The second P° level of four bosons on a centre of charge 10, by projecting the repulsion

Four identical spinless bosons of unit mass and charge −1 move around a fixed charge Z = 10. In the continuum and in atomic units, H = Σᵢ(pᵢ²/2 − 10/rᵢ) + Σᵢ<ⱼ 1/rᵢⱼ. The sector P° has L = 1 and odd parity, with multiplets at E₁ ≤ E₂ ≤ …. Enclose E₂.

Bounds and ranges are rounded outwards (lower ends down, upper ends up), with the blocks' levels rounded down. The shares kept and each step's gap come from the printed numbers.

Without repulsion the orbitals lie at −50/n², and P° begins with 1s³2p at −162.5; 1s³3p at −155.556; 1s³4p at −153.125. So E₂ ≥ −155.556. As Z → ∞ the second level becomes 1s³3p. The hydrogenic Slater integrals of 1s³3p, in units of Z, are F⁰ = 5/8 for 1s²; F⁰ = 1783/16384, G¹ = 891/65536 for 1s3p.

For a projector P on pair functions, Cauchy–Schwarz gives 1/r₁₂ ≥ P(P r₁₂ P)⁻¹P (Bazley). With a single function this replaces ⟨1/r₁₂⟩ by 1/⟨r₁₂⟩. At Z = 10 the six pairs of 1s³3p P° are:
pair | number | ⟨1/r₁₂⟩ | ⟨r₁₂⟩ | share kept
1s² S | 3 | F⁰ = 6.250 | 0.2188 | 73%
1s3p P° | 3 | F⁰ + G¹/3 = 1.134 | 1.258 | 70%
Summed over pairs, that keeps 16.1 of a repulsion of 22.2.

Let P cover all pairs from 1s, 2p–3p, so that a boson outside this set feels no repulsion. Lower all omitted orbitals of each l to the first of them, written for instance ≥4p (Fox). This comparison Hamiltonian splits into blocks. The inner block, with all four in the set, has eight states, starting at −142.754 and −139.044. The others have infinitely degenerate levels. Here are the lowest few, one for each symmetry of the core, which is named by its largest component:
1s³ S + ≥4p: −136.211 − 50/16 ≥ −139.336
1s²2p P° + ≥2s: −103.862 − 50/4 ≥ −116.362
The first undercuts −139.044, so E₂ ≥ −139.336.

Next we add hydrogenic shells or compact orbitals r^(l+j) exp(−20r), j = 0, 1, …, whose one-boson levels are also replaced by lower bounds. Compact (1,1) means one s and one p in all. At each step E₂ lies above the lesser of the two block columns, and below full CI in the same orbitals, all verified in interval arithmetic. Gaps are relative to 20.838, the best CI energy's rise above −155.556, and times leave out the integrals and the other moves.
step | added | states | inner block's second level | lowest other block | CI | gap | seconds | other moves tried, and their gaps
1 | 1s, 2p–3p | 8 | −139.044 | S + ≥4p at −139.336 | −132.330 | 34% | 0.07 | –
2 | compact (1,1) | 48 | −136.379 | S + ≥4p at −136.659 | −132.728 | 19% | 0.02 | 4p: 25%
3 | 4p | 96 | −136.401 | S + ≥5p at −135.530 | −134.152 | 11% | 0.03 | compact (2,2,1): 12%
4 | compact (2,2,1) | 495 | −135.541 | S + ≥5p at −134.709 | −134.509 | 5.0% | 0.1 | 5p: 11%
5 | compact (3,3,2,1) | 1998 | −135.248 | S + ≥5p at −134.457 | −134.642 | 2.9% | 0.5 | 5p: 4.8%; 3d: 4.9%
6 | compact (5,4,3,2) | 6617 | −135.118 | S + ≥5p at −134.355 | −134.693 | 2.0% | 1.1 | 5p: 2.8%; 3d: 2.9%
7 | compact (7,6,5,4,3) | 49356 | −134.989 | S + ≥5p at −134.261 | −134.718 | 1.3% | 11 | 5p: 1.9%; 3d: 2.0%
Step 3 moves the limiting block's ≥4p to ≥5p, worth 50(1/16 − 1/25) = 1.13, and the bound, now set by the inner block, gains 0.258. Thus −134.989 ≤ E₂ ≤ −134.718, from step 7.

These diagnostics are uncertified, and use unrounded values. The last CI state's repulsion of 19.4 comes mainly from the pair symmetries below. The fourth column is the share that the projection misses in each step's own CI state. The last is how far the second inner level, whichever state that then is, falls if this symmetry's repulsion is dropped.
symmetry | pairs | repulsion | missed at steps 1–7 | fall
S | 3.00 | 17.1 | 26%, 6.6%, 6.6%, 3.1%, 2.2%, 1.7%, 1.2% | 17.7
P° | 3.00 | 2.27 | 33%, 21%, 4.7%, 2.4%, 1.3%, 0.90%, 0.58% | 2.83
In all 0.22 is missed, 94% of it in S pairs, against a last gap of 0.271. Traces aside, the CI state (in brackets, the inner block's) has 2.999 (2.999) s and 1.001 (1.001) p bosons, and in unscreened orbitals it includes 53% (60%) 1s³3p, 39% (29%) 1s³4p and 5.7% (5.8%) 1s³2p.

The P° continuum starts at the lowest S level of three bosons, which a separate calculation puts in [−132.06, −132.05]. So E₂ is bound by 2.65 to 2.94. Step 7's other eigenvalues put E₁ in [−138.310, −138.047]. With the inner block's next level in place of its second, the lower bound on E₃ first clears −134.718 at step 4, with −134.709, and reaches −134.261 at step 7, which proves E₃ − E₂ ≥ 0.457.

Beyond first order, Δ = E₂ + (14/9)Z² − 2.21507Z lies in [−1.585, −1.313]. Projection and CI at other charges give:
Z = 6 (1s, 2p–5p + 25 compact): E₂ in [−44.157, −44.041], Δ in [−1.448, −1.331]
Z = 18 (1s, 2p–4p + 25 compact): E₂ in [−466.011, −465.376], Δ in [−1.883, −1.247]